Two-sided bounds on the ionization energies of cyanogen

Cyanogen, NCCN, is linear, in the order N–C–C–N along z. It has N–C = 1.16 Å and C–C = 1.39 Å. Ĥ is the Coulomb Hamiltonian of 8 electrons (18 more are frozen) in 10 orbitals: 1πu⁴ 1πg⁴ of Hartree–Fock (RHF) in cc-pVDZ, and the lowest 6 of the 7 virtual combinations closest to the STO-3G space. Its rounded integrals define a finite-basis problem, not the continuum one. Energies are in eV, with totals counted from E(RHF) = −184.603 Eh. The Fock levels are 1πu −16.20 (61% on C), 1πg −13.43 (64% on N), 2πu 3.85 (61% on N), 2πg 10.72 (64% on C), 5σu 11.24 (87% on C) and 6σg 27.09 (55% on C). Percentages are uncertified weights of orbitals on sets of like atoms and, below, of vectors in excitations i → a of the RHF determinant (only the largest are listed).

ψ is the lowest of 1860 ¹Ag states (in D₂h). Bound the vertical ionization energies I₁ ≤ I₂ ≤ …, counted within each symmetry, to ²B₃g and ²B₃u states of NCCN⁺ in the same orbitals, with trial spaces of up to n + 1 holes and n particles (1h, 2h1p, …) and sharp floors under higher levels. Bounds are rounded outwards. Widths are taken from the printed bounds; other table entries, intermediate steps and diagnostics use unrounded values.

As exceptions, the intervals for I + ε and comparisons between bounds come from the printed numbers. In the tables, the Ritz value θ₁ is an upper bound, and so is rounded up.

A converged Temple bound fixes ψ's energy at −4.4990. Counted from there, Ritz values θ_j are upper bounds on I_j. Let W be the Gram matrix of their residuals, with W₁₁ = σ₁². Let β_m be level m + 1, rounded down after an untimed diagonalization and proved by a Cholesky factorization, so that I_(m+1) ≥ β_m. If θ_m < β_m, the eigenvalues of the m×m matrix θ_j δ_jk − W_jk/√((β_m − θ_j)(β_m − θ_k)) are lower bounds on I₁ to I_m (Lehmann; Temple for m = 1).

²B₃g has 1764 states, beginning with 87% 1πg hole, 86% 1πu 1πg → 2πu, 63% 1πu 1πg → 2πu and 87% 1πu 1πg → 2πu, and β₁ = 21.44, β₂ = 22.91 and β₃ = 22.93. The bare 1πg hole has θ = 13.432 + 4.499, and 10% of its variance is from 2h1p terms; its largest part is 39% 1πu 1πg² → 2πu 2πg. At 4h3p, θ₁ = 14.038, θ₂ = 21.549, W₁₁ = 11.79, W₂₂ = 4.798 and |W₁₂| = 0.1833. Temple gives I₁ ≥ 14.038 − 11.79/(21.44 − 14.038) ≈ 12.44. For m = 2 the diagonal is 14.038 − 11.79/8.872 = 12.71 and 21.549 − 4.798/1.361 = 18.02, and the coupling 0.1833/√(8.872×1.361) = 0.0528, so I₁ ≥ 12.70 and I₂ ≥ 18.02.
space | size | ms | θ₁ | σ₁ | I₁ ≥ (m = 1) | I₁ ≥ (m = 2) | I₁ ≥ (m = 3) | I₂ without β₁
1h | 1 | 3 | 17.94 | 11.5 | −20.01 | – | – | –
2h1p | 17 | 9 | 17.15 | 10.5 | −8.67 | – | – | ≤ 23.84
3h2p | 124 | 9 | 14.20 | 4.24 | 11.71 | – | – | ≤ 23.17
4h3p | 471 | 23 | 14.04 | 3.43 | 12.44 | 12.70 | – | [18.02, 21.55]
5h4p | 1057 | 140 | 13.845 | 0.922 | 13.732 | 13.750 | – | [19.66, 21.50]
6h5p | 1549 | 650 | 13.838 | 0.620 | 13.787 | 13.795 | 13.793 | [21.423, 21.445]

²B₃u has 1764 states, beginning with 82% 1πu hole, 77% 1πg² → 2πu, 79% 1πg² → 2πu and 76% 1πg² → 2πu, and β₁ = 20.14, β₂ = 20.83 and β₃ = 21.72. The bare 1πu hole has θ = 16.201 + 4.499, and 10% of its variance is from 2h1p terms; its largest part is 37% 1πu² 1πg → 2πu 2πg. At 3h2p, Temple gives I₁ ≥ 16.609 − 4.560²/(20.14 − 16.609) ≈ 10.72.
space | size | ms | θ₁ | σ₁ | I₁ ≥ (m = 1) | I₁ ≥ (m = 2) | I₁ ≥ (m = 3)
1h | 1 | 4 | 20.71 | 11.8 | – | – | –
2h1p | 17 | 10 | 19.48 | 10.3 | −141 | – | –
3h2p | 124 | 11 | 16.61 | 4.56 | 10.72 | – | –
4h3p | 471 | 29 | 16.36 | 3.40 | 13.29 | 10.87 | 14.15
5h4p | 1057 | 150 | 16.16 | 1.03 | 15.88 | 15.49 | 15.94
6h5p | 1549 | 450 | 16.142 | 0.616 | 16.046 | 16.060 | 16.073
At 6h5p, m = 3 is 1.4 times as tight as Temple. At 5h4p, m = 2 is 2.4 times looser than Temple.

The best bounds, including those from β, compare with Koopmans' theorem (ε is the Fock level, as rounded) as follows, for the distinct tabulated levels enclosed to within 2 eV:
state | largest part | I | width/I | Koopmans' −ε | I + ε
1 ²B₃g | 87% 1πg hole | [13.795, 13.838] | 0.31% | 13.43 | [0.365, 0.408]
1 ²B₃u | 82% 1πu hole | [16.073, 16.142] | 0.43% | 16.20 | [−0.127, −0.058]
2 ²B₃g | 86% 1πu 1πg → 2πu | [21.44, 21.445] | 0.023% | – | –